Klein–Gordon levels of a kaon bound to a uniformly charged Ni nucleus, from both sides

In the continuum in three dimensions (ħ = c = 1, unit mass), (E − V)²ψ = (1 − ∇²)ψ with V = −0.204(3 − r²/144)/24 for r < 12 and −0.204/r beyond. This models a fixed nucleus with Z = 28, with rounded parameters and no other forces, and mc² is taken as 493.7 MeV. Bound the lowest positive E for ℓ = 0, ℓ = 1 and ℓ = 2. Errors are relative to the binding energy 1 − E.

Bounds are rounded outwards (lower ones down, upper ones up). Errors come from the printed numbers.

In each sector, and for any φ(r), completing a square gives 1 − ∇² ≥ M = 1 + φ′ + (2ℓ + 2)φ/r − φ². A solution needs (E − V)² ≥ M somewhere, and V ≤ 0, so E ≥ inf L with L = V + √M. From above, a trial energy E < 1 is at or above the level once ⟨(E − V)²⟩ ≥ 1 + ⟨p²⟩ in some state, so any reduced radial function u gives E ≤ ⟨V⟩ + √(1 + ⟨p²⟩ − ⟨V²⟩ + ⟨V⟩²). From a simple start, and with coefficients from convex optimization, each step adds the term that does best and can be rounded and proved in interval arithmetic, with near ties going to the shorter formula. A few of the others, picked by rank, are compared with it, using unrounded and uncertified optima. The tables give L at a few radii, the lower bound's error, and the time to round and prove it. Errors are measured from the middle of a validated node count's interval.

Take ℓ = 0. As V ≥ −0.204/r, N = ½ + √(0.25 − 0.041616) ≈ 0.956491 gives E ≥ N/√(N² + 0.041616) ≥ 0.9780 (99%).
1. With φ = 0.1, M = 0.2/r + 0.99 and L ≥ 0.9853, tightest at r ≈ 9.4.
2. Adding r/(400 + r²) removes 80% of the error. That gain would be 95% as large with e^(−0.1r) and 37% with r/√(25 + r²). The constant drops out. With φ = 5r/(400 + r²), M = 1 + 15/(400 + r²) − 35r²/(400 + r²)² and L ≥ 0.9882, tightest at r ≈ 11 and 18.
3. Adding r/(100 + r²) removes 65% of the error. That gain would be 73% as large with r e^(−0.1r) and 6.5% with r/(0.5 + r). With φ = 5.62r/(400 + r²) − 0.45r/(100 + r²), M = 1 − 1.35/(100 + r²) + 16.86/(400 + r²) + 0.6975r²/(100 + r²)² + 5.058r²/((100 + r²)(400 + r²)) − 42.8244r²/(400 + r²)² and L ≥ 0.98868, tightest at r ≈ 10 and 21.
A node count gives 0.98894058 < E < 0.98894059.
step | L(3) | L(7) | L(13) | L(20) | L(30) | error | time
1 | 1.0030 | 0.9866 | 0.9870 | 0.9898 | 0.9915 | 33% | 20 ms
2 | 0.99228 | 0.98977 | 0.98835 | 0.98824 | 0.98964 | 6.7% | 50 ms
3 | 0.98898 | 0.98899 | 0.98903 | 0.98869 | 0.98967 | 2.4% | 90 ms
u = r e^(−0.099r) has ⟨p²⟩ = 0.009801, ⟨V⟩ ≈ −0.015470 and ⟨V²⟩ ≈ 0.000275, so the root is about 1.004871 and E ≤ 0.98941 (4.2%). u = r e^(−0.144√(r² + 144)) has ⟨p²⟩ ≈ 0.01046713, ⟨V⟩ ≈ −0.01625831 and ⟨V²⟩ ≈ 0.00029302, so the root is about 1.00520567 and E ≤ 0.9889474 (0.062%). The Schrödinger level, near 0.9889681 with its rest mass, is too high by about 0.25%.

Take ℓ = 1. As V ≥ −0.204/r, N = ½ + √(2.25 − 0.041616) ≈ 1.98606 gives E ≥ N/√(N² + 0.041616) ≥ 0.99476 (5.5%).
1. With φ = 0.1023, M = 0.4092/r + 0.98953471 and L ≥ 0.99474, tightest at r ≈ 12 and ∞.
2. Adding r e^(−0.5r) removes 21% of the error. That gain would be 45% as large with e^(−0.5r). With φ = 0.1 − 0.1r e^(−0.5r), M = 0.4/r + 0.99 − 0.5e^(−0.5r) + 0.07r e^(−0.5r) − 0.01r²e^(−r) and L ≥ 0.9948, tightest at r ≈ 19.
3. Adding r/√(100 + r²) removes 43% of the error. That gain would be 95% as large with e^(−0.1r). With φ = 0.076 − 0.083r e^(−0.5r) + 0.0247r/√(100 + r²), φ′ + 4φ/r = 0.304/r + 0.0415(r − 10)e^(−0.5r) + 0.0988(125 + r²)/(100 + r²)^(3/2) and L ≥ 0.9949, tightest at r ≈ 12 and 110.
A node count gives 0.99503235 < E < 0.99503236.
step | L(7) | L(15) | L(24) | L(38) | L(60) | error | time
1 | 1.00111 | 0.99477 | 0.99479 | 0.99478 | 0.99478 | 5.9% | 20 ms
2 | 1.00033 | 0.99485 | 0.99483 | 0.99489 | 0.99493 | 4.7% | 60 ms
3 | 0.99908 | 0.99491 | 0.99492 | 0.99492 | 0.99491 | 2.7% | 0.2 s
u = r² e^(−0.092r) has ⟨p²⟩ = 0.008464, ⟨V⟩ ≈ −0.0091472 and ⟨V²⟩ ≈ 0.0001027, so the root is about 1.0042136 and E ≤ 0.995067 (0.70%). u = r^2.31 e^(−0.108r) has ⟨p²⟩ ≈ 0.00880149, ⟨V⟩ ≈ −0.00934760 and ⟨V²⟩ ≈ 0.00010497, so the root is about 1.00438235 and E ≤ 0.9950348 (0.049%).

Take ℓ = 2. As V ≥ −0.204/r, N = ½ + √(6.25 − 0.041616) ≈ 2.99166 gives E ≥ N/√(N² + 0.041616) ≥ 0.9976831 (0.086%).
1. With φ = 0.06842, M = 0.41052/r + 0.9953187036 and L ≥ 0.997656, tightest at r ≈ 12 and ∞.
2. Adding r/(4 + r²) removes 93% of the error. That gain would be 99.6% as large with r/(2 + r). With φ = 0.06803 + 0.0085r/(4 + r²), M = 0.40818/r + 0.9953719191 + 0.0595/(4 + r²) − 0.00115651r/(4 + r²) − 0.01707225r²/(4 + r²)² and L ≥ 0.9976831, tightest at r ≈ 56.
A node count gives 0.9976850894 < E < 0.9976850895.
step | L(20) | L(32) | L(49) | L(71) | L(100) | error | time
1 | 0.997691 | 0.997690 | 0.997683 | 0.997677 | 0.997672 | 1.3% | 20 ms
2 | 0.9976835 | 0.9976832 | 0.9976831 | 0.9976831 | 0.9976832 | 0.086% | 90 ms
u = r³ e^(−0.068r) has ⟨p²⟩ = 0.004624, ⟨V⟩ ≈ −0.004622022 and ⟨V²⟩ ≈ 0.000025558, so the root is about 1.002307241 and E ≤ 0.99768522 (0.0056%). u = r³ e^(−0.0686√(r² + 25)) has ⟨p²⟩ ≈ 0.0046359216, ⟨V⟩ ≈ −0.0046280469 and ⟨V²⟩ ≈ 0.0000255452, so the root is about 1.0023132221 and E ≤ 0.997685176 (0.0037%).

Without the node counts, the best bounds above put the steps from one of these levels to the next between 2.93 and 3.14 MeV, and between 1.307 and 1.376 MeV.